Thermal magnetization of the spin-½ transverse-field Ising ferromagnet on the simple cubic lattice at T = 10

The infinite simple cubic lattice has a site at each integer (x,y,z). Bonds join sites that differ by (1,0,0), (0,1,0) or (0,0,1). Each site has Pauli matrices X, Y, Z, and H is the sum of −XᵢXⱼ over bonds and −Zᵢ over sites. Bound ⟨Z₁⟩, where spin 1 is on the site at (0,0,0), in any equilibrium state at temperature T = 10 that has all of H's symmetries.

Bounds are rounded outwards (lower ones down, upper ones up), unless marked "about". Gaps come from the printed numbers.

In equilibrium no local operator a can lower the free energy, which gives the energy–entropy balance ⟨a†[H,a]⟩/T ≥ ⟨a†a⟩ ln(⟨a†a⟩/⟨aa†⟩). The right side is convex, and so at least its tangent (1 + t)⟨a†a⟩ − c⟨aa†⟩ whenever c ≥ eᵗ.

Number the nearby sites 2 = (1,0,0), 3 = (−1,0,0), 4 = (0,1,0), 5 = (0,−1,0), 6 = (0,0,1), 7 = (0,0,−1), 8 = (2,0,0), 9 = (1,1,0), 10 = (1,−1,0), 11 = (1,0,1), 12 = (1,0,−1). Then [H, X₁] = −2iY₁ and [H, Z₁] = 2iY₁X₂ + 2iY₁X₃ + 2iY₁X₄ + 2iY₁X₅ + 2iY₁X₆ + 2iY₁X₇, and so on. Symmetry, with complex conjugation, reduces the averages needed below to m₁ = ⟨Z₁⟩ and m₂ = ⟨X₁X₂⟩. Each inequality is scaled to whole numbers.

For a lower bound:
a = X₂ has ⟨a†a⟩ = 1, ⟨aa†⟩ = 1 and ⟨a†[H,a]⟩ = 2m₁, and with t = 0, c = 1 gives m₁ ≥ 0.
So m₁ ≥ 0.

For an upper bound:
a = X₂ − iY₂ has ⟨a†a⟩ = 2 + 2m₁, ⟨aa†⟩ = 2 − 2m₁ and ⟨a†[H,a]⟩ = 4 + 4m₁ + 12m₂, and with t = 1/2, c = 5/3 gives 11 − 89m₁ + 18m₂ ≥ 0.
As no m exceeds 1 in size, m₁ ≤ 29/89, about 0.326.

Imposing this for every a on k connected sites, at 12 equally spaced t up to ±0.55, with stationarity and positive density matrices on k + 1 sites, is a semidefinite program. Gaps are relative to the last interval's midpoint, 0.100.
k | shapes of k sites | unknown averages | m₁ ≥ | m₁ ≤ | gap | time
1 | 1 | 4 | 0.046 | 0.195 | 149% | 0.08 s
2 | 1 | 20 | 0.076 | 0.131 | 55% | 0.2 s
3 | 2 | 164 | 0.080 | 0.120 | 40% | 3 s

At k = 3, the range is [−0.956, 0.956] without the balance inequalities, [0.080, 0.208] with only the negative t, [0.073, 0.120] with only the positive t, and [0.079, 0.121] with four t up to ±0.45. Leaving out stationarity gives [0.079, 0.122]. At other temperatures, with the t spaced to suit, it is [0.023, 0.027] at T = 40, [0.045, 0.055] at T = 20, [0.121, 0.269] at T = 5 and [0.146, 0.502] at T = 5/2.